A two-dimensional donor in a disc with a magnetic field: Temple and Lehmann bounds

In effective atomic units, H = ½(−i∇ + A)² − 1/r acts in the 2D continuum region r < 3, with ψ = 0 at r = 3. The vector potential A_φ = ½r describes a uniform field B = 1. States go as e^(imφ). Enclose E, the lowest level with m = 1. Levels are counted within that sector.

Bounds, including intermediate ones, are rounded outwards (lower ones down, upper ones up). Gaps and percentages come from the printed numbers.

If E < ρ ≤ E₂, the second level, then (H − E)(H − ρ) ≥ 0. That gives Temple's E ≥ ⟨H⟩ − variance/(ρ − ⟨H⟩) whenever ⟨H⟩ < ρ. Here ½(m/r + A_φ)² = 0.5/r² + 0.5 + 0.125r². The terms 0.5 + 0.125r² are at least 0.5. Removing the wall at r = 3 lowers every level, to the Coulomb level n = 1 + 3/2 = 5/2, so E₂ ≥ −1²/(2·2.5²) + 0.5 = 0.4200. A share 0.29 of the kinetic energy holds −1/r above its level n = 3/2, −(2/9)/0.29. The other 0.71 sees the empty cavity, whose second level exceeds 2.734, so E₂ ≥ 0.71·2.734 − (2/9)/0.29 + 0.5 ≥ 1.674. The tangent 1/r ≤ (3/8)/r² + 2/3 turns the empty cavity's Bessel order 1 into 1/2. That function's second positive zero exceeds 6.283, so E₂ ≥ 6.283²/18 − 2/3 + 0.5 ≥ 2.026. Rounding down, take ρ = 2.

Put r = 3x and write the radial function as r f(x). On 0 < x < 1,
  Hf = [−4x f″ − 12f′ − (24 − 36x − 81x³)f]/(72x).
The measure is x³ dx, and f needs f(1) = 0. The first three basis functions are
  f₁ = 1 − x,  Hf₁ = −(1/6)/x + 5/6 − ½x + (9/8)x² − (9/8)x³
  f₂ = x − x²,  Hf₂ = −(1/6)/x + 1/9 + (5/6)x − ½x² + (9/8)x³ − (9/8)x⁴
  f₃ = x² − x³,  Hf₃ = −4/9 + ½x + (5/6)x² − ½x³ + (9/8)x⁴ − (9/8)x⁵
i, j | ⟨fᵢ, fⱼ⟩ | ⟨fᵢ, Hfⱼ⟩ | ⟨Hfᵢ, Hfⱼ⟩
1, 1 | 1/60 | 359/20160 | 13133/483840
1, 2 | 1/105 | 121/10080 | 7021/285120
2, 2 | 1/168 | 569/60480 | 23041/887040
1, 3 | 1/168 | 19/2240 | 173093/7983360
2, 3 | 1/252 | 607/83160 | 434053/17297280
3, 3 | 1/360 | 673/110880 | 302693/11531520

Alone, f₁ has ⟨H⟩ = 359/336 ≈ 1.068 and variance 0.4870. Subtracting 0.4870/0.932 ≈ 0.523 gives E ≥ 0.545.
The 2×2 secular equation 10368ε² − 41640ε + 28579 = 0 has roots 0.87850 and 3.1378 (rounded up), so E ≤ 0.87850. Lehmann's vector, which maximizes the Temple bound, is near
  f = 3f₁ − 2f₂ = 3 − 5x + 2x²,
  Hf = −(1/6)/x + 41/18 − (19/6)x + (35/8)x² − (45/8)x³ + (9/4)x⁴,
with ⟨H⟩ = 3257/3600 ≈ 0.9047222 and variance 0.06672707. Subtracting 0.06672707/1.095278 ≈ 0.0609225 gives E ≥ 0.8437.
The 3×3 secular equation ε³ − 10.39394ε² + 26.88608ε − 16.17886 ≈ 0 has roots 0.86970, 2.7435 and 6.7808 (rounded up), so E ≤ 0.86970. Lehmann's vector is near
  f = 10f₁ − 13f₂ + 5f₃ = 10 − 23x + 18x² − 5x³,
  Hf = (1/2)/x + 14/3 − (40/3)x + (263/12)x² − (227/8)x³ + (81/4)x⁴ − (45/8)x⁵,
with ⟨H⟩ = 200081/229680 ≈ 0.871129 and variance 0.0055915. Subtracting 0.0055915/1.1289 ≈ 0.004953 gives E ≥ 0.86617.

More polynomials close the gap, which is given relative to Δ = E₂ − E ≈ 1.85:
functions | Ritz upper | Temple with Ritz's vector | Lehmann lower | gap/Δ | seconds
1 | 1.07 | 0.54 | 0.54 | 0.29 | 0.001
2 | 0.879 | 0.799 | 0.846 | 0.018 | 0.002
3 | 0.8697 | 0.8657 | 0.8666 | 0.0017 | 0.003
4 | 0.86940 | 0.86832 | 0.86883 | 3.1e-4 | 0.004
6 | 0.8693528 | 0.8693413 | 0.8693469 | 3.2e-6 | 0.007
8 | 0.8693525551 | 0.8693525433 | 0.8693525496 | 3.0e-9 | 0.01

The lower bound that each floor gives, with three functions (the last is min Hψ/ψ for a polynomial with one node):
floor | ρ | Lehmann
free atom | 0.42 | no bound
shared kinetic energy | 1.674 | 0.86516
inverse-square tangent | 2.026 | 0.86670
local energy | 2.71 | 0.86893
At ρ = 2, raising the lower bound from 0.8666 to 0.8693525496 closes 89% of the 3-function gap.

The sector's lowest level of H + g/r is concave in g, with slope ⟨1/r⟩. Local-energy bounds put it above 0.9556 at g = 0.1, above 0.7813 at g = −0.1 and below 0.8694 at g = 0. The two chords give 0.862 ≤ ⟨1/r⟩ ≤ 0.881.